Order of two Bloch levels at R in a tetragonal lattice with space group P4/mmm

A particle in the infinite continuum has H = −∇² + V, with

V = −0.5 C₁ + 0.6 C₂
C₁ = cos z
C₂ = cos x cos z + cos y cos z

The coordinates are the phases bᵢ·r of the cell's reciprocal basis, so ∇² = ∂x² + ∂y² + 1.5∂z², with energies in units of ħ²b₁²/2m. Reciprocal vectors G = (h, j, l) have integer entries, and |G|² = h² + j² + 1.5l².

At Bloch vector k = (1/2, 0, 1/2), sector A is even under (x, y, z) → (x, −y, −z) and (x, y, −z), and odd under (−x, y, z). Sector B is even under (−x, y, z), (x, y, −z) and (x, −y, z). Bound their lowest levels, E_A and E_B, and Δ = E_B − E_A.

Bounds are rounded outwards (lower ones down, upper ones up). Percentages, and bounds on Δ for this V, come from the printed numbers.

Term by term, V ≥ v = −(0.5×1 + 0.6×2) = −1.7.

Sector A has symmetrized waves of kinetic energy 0.625, 1.625, 2.625, …, of which nine are needed.

function | kinetic energy t | mean square
f₁ = sin(x/2) cos(z/2) | 0.625 | 1/4
f₂ = sin(x/2) cos y cos(z/2) | 1.625 | 1/8
f₃ = sin(3x/2) cos(z/2) | 2.625 | 1/4
f₄ = sin(x/2) cos(3z/2) | 3.625 | 1/4
f₅ = sin(x/2) cos y cos(3z/2) | 4.625 | 1/8
f₆ = sin(3x/2) cos(3z/2) | 5.625 | 1/4
f₇ = sin(x/2) cos(5z/2) | 9.625 | 1/4
f₈ = sin(x/2) cos y cos(5z/2) | 10.625 | 1/8
f₉ = sin(3x/2) cos(5z/2) | 11.625 | 1/4

C₁f₁ = (1/2) f₁ + (1/2) f₄
C₂f₁ = −(1/4) f₁ + (1/2) f₂ + (1/4) f₃ − (1/4) f₄ + (1/2) f₅ + (1/4) f₆
Vf₁ = −0.4 f₁ + 0.3 f₂ + 0.15 f₃ − 0.4 f₄ + 0.3 f₅ + 0.15 f₆
C₁f₄ = (1/2) f₁ + (1/2) f₇
C₂f₄ = −(1/4) f₁ + (1/2) f₂ + (1/4) f₃ − (1/4) f₇ + (1/2) f₈ + (1/4) f₉
Vf₄ = −0.4 f₁ + 0.3 f₂ + 0.15 f₃ − 0.4 f₇ + 0.3 f₈ + 0.15 f₉

So f₁ has energy θ = 0.625 − 0.4 = 0.225, and squared couplings (after normalization) w₂ = 0.3²/2 = 0.045, w₃ = 0.15² = 0.0225, w₄ = 0.4² = 0.16, w₅ = 0.3²/2 = 0.045 and w₆ = 0.15² = 0.0225. Orthogonal to f₁ and f₄, H ≥ t + v ≥ 1.625 − 1.7 = −0.075. So E = −0.235 is a lower bound if the Schur complement of H − E on f₁ and f₄ is nonnegative. Each other function lowers that by at most the product of its couplings over t + v − E, which leaves 1/4 × [[a, b], [b, c]], with
a = 0.46 − 0.045/0.16 − 0.0225/1.16 − 0.045/3.16 − 0.0225/4.16 ≥ 0.1397
c = 3.86 − 0.045/0.16 − 0.0225/1.16 − 0.16/8.16 − 0.045/9.16 − 0.0225/10.16 ≥ 3.5326
|b| = |−0.4 − 0.045/0.16 − 0.0225/1.16| ≤ 0.7007
As a > 0 and ac ≥ b², E_A ≥ −0.235. From above, f₁ + u f₄ has energy (0.225 − 0.8 u + 3.625 u²)/(1 + u²), and u = 0.12 gives E_A ≤ 0.179.

Sector B starts at t = 0.625, 1.625, 2.625, …, of which ten are needed.

function | t | mean square
g₁ = cos(x/2) cos(z/2) | 0.625 | 1/4
g₂ = cos(x/2) cos y cos(z/2) | 1.625 | 1/8
g₃ = cos(3x/2) cos(z/2) | 2.625 | 1/4
g₄ = cos(3x/2) cos y cos(z/2) | 3.625 | 1/8
g₅ = cos(x/2) cos(3z/2) | 3.625 | 1/4
g₆ = cos(x/2) cos 2y cos(z/2) | 4.625 | 1/8
g₇ = cos(x/2) cos y cos(3z/2) | 4.625 | 1/8
g₈ = cos(3x/2) cos(3z/2) | 5.625 | 1/4
g₉ = cos(3x/2) cos y cos(3z/2) | 6.625 | 1/8
g₁₀ = cos(x/2) cos 2y cos(3z/2) | 7.625 | 1/8

C₁g₁ = (1/2) g₁ + (1/2) g₅
C₂g₁ = (1/4) g₁ + (1/2) g₂ + (1/4) g₃ + (1/4) g₅ + (1/2) g₇ + (1/4) g₈
Vg₁ = −0.1 g₁ + 0.3 g₂ + 0.15 g₃ − 0.1 g₅ + 0.3 g₇ + 0.15 g₈
C₁g₂ = (1/2) g₂ + (1/2) g₇
C₂g₂ = (1/4) g₁ + (1/4) g₂ + (1/4) g₄ + (1/4) g₅ + (1/4) g₆ + (1/4) g₇ + (1/4) g₉ + (1/4) g₁₀
Vg₂ = 0.15 g₁ − 0.1 g₂ + 0.15 g₄ + 0.15 g₅ + 0.15 g₆ − 0.1 g₇ + 0.15 g₉ + 0.15 g₁₀

Here θ = 0.625 − 0.1 = 0.525, and w₂ = 0.3²/2 = 0.045, w₃ = 0.15² = 0.0225, w₅ = 0.1² = 0.01, w₇ = 0.3²/2 = 0.045 and w₈ = 0.15² = 0.0225. Keeping g₁ and g₂, with E = 0.399 below 2.625 − 1.7:
a = 0.126 − 0.0225/0.526 − 0.01/1.526 − 0.045/2.526 − 0.0225/3.526 ≥ 0.0524
c = 0.563 − 0.03375/1.526 − 0.01625/2.526 − 0.01125/4.526 − 0.01125/5.526 ≥ 0.5299
|b| = |0.15 + 0.015/1.526 + 0.015/2.526| ≤ 0.1658
As a > 0 and ac ≥ b², E_B ≥ 0.399. From above, g₁ + u g₂ has energy (0.525 + 0.3 u + 0.7625 u²)/(1 + 0.5 u²), and u = −0.29 gives E_B ≤ 0.482.

So far 0.22 ≤ Δ ≤ 0.717, which already puts A lower. Now let P project on a sector's n functions of least kinetic energy, listed above or not. Ritz's upper bound ignores the rest. Schur's lower bound keeps the couplings to them, but lowers V to −1.7 among them. Aronszajn's lowers W = V + 1.7 ≥ 0 to WP(PWP)⁻¹PW, and also bounds the second level, which Temple's inequality needs.

sector | n | Ritz (upper) | Schur | Aronszajn | Temple | (upper − best lower)/splitting | time
A | 1 | 0.23 | −0.22 | −0.18 | −477.99 | 116% | 5 ms
A | 3 | 0.18 | 0.02 | 0.04 | −0.15 | 40% | 5 ms
A | 7 | 0.0954 | 0.0862 | 0.0867 | 0.0590 | 2.5% | 5 ms
A | 17 | 0.08911 | 0.08861 | 0.08863 | 0.08506 | 0.14% | 6 ms
A | 41 | 0.0886951 | 0.0886936 | 0.0886936 | 0.0886717 | 0.00042% | 9 ms
B | 1 | 0.53 | −0.15 | −0.12 | no bound | 184% | 5 ms
B | 3 | 0.471 | 0.422 | 0.426 | 0.359 | 13% | 5 ms
B | 7 | 0.4494 | 0.4398 | 0.4402 | 0.4175 | 2.6% | 5 ms
B | 17 | 0.44293 | 0.44280 | 0.44281 | 0.44190 | 0.034% | 5 ms
B | 41 | 0.44282514 | 0.44282492 | 0.44282493 | 0.44282150 | 5.9×10⁻⁵% | 8 ms

Hence 0.35412983 ≤ Δ ≤ 0.35413154, and A is lower. Among all the levels at this k (uncertified), E_A is band 1 and E_B is band 2.

First-order perturbation theory gives Δ = 0.3. Second order gives 0.225 − 0.045/1 − 0.0225/2 − 0.16/3 − 0.045/4 − 0.0225/5 ≈ 0.0997 for A, which is provably too high, by about 3.1% of |Δ|. For B it gives 0.525 − 0.045/1 − 0.0225/2 − 0.01/3 − 0.045/4 − 0.0225/5 ≈ 0.4497, which is provably too high, by about 1.9% of |Δ|.

With λV in place of V, the two unrounded second-order sums predict Δ ≈ 0.3 λ + 0.05 λ².

λ | predicted | certified Δ
−1 | −0.250 | [−0.259, −0.258]
0.25 | 0.0781 | [0.0782, 0.0783]
0.5 | 0.163 | [0.163, 0.164]
1 | 0.350 | [0.354, 0.355]
2 | 0.800 | [0.788, 0.789]
4 | 2.00 | [1.58, 1.59]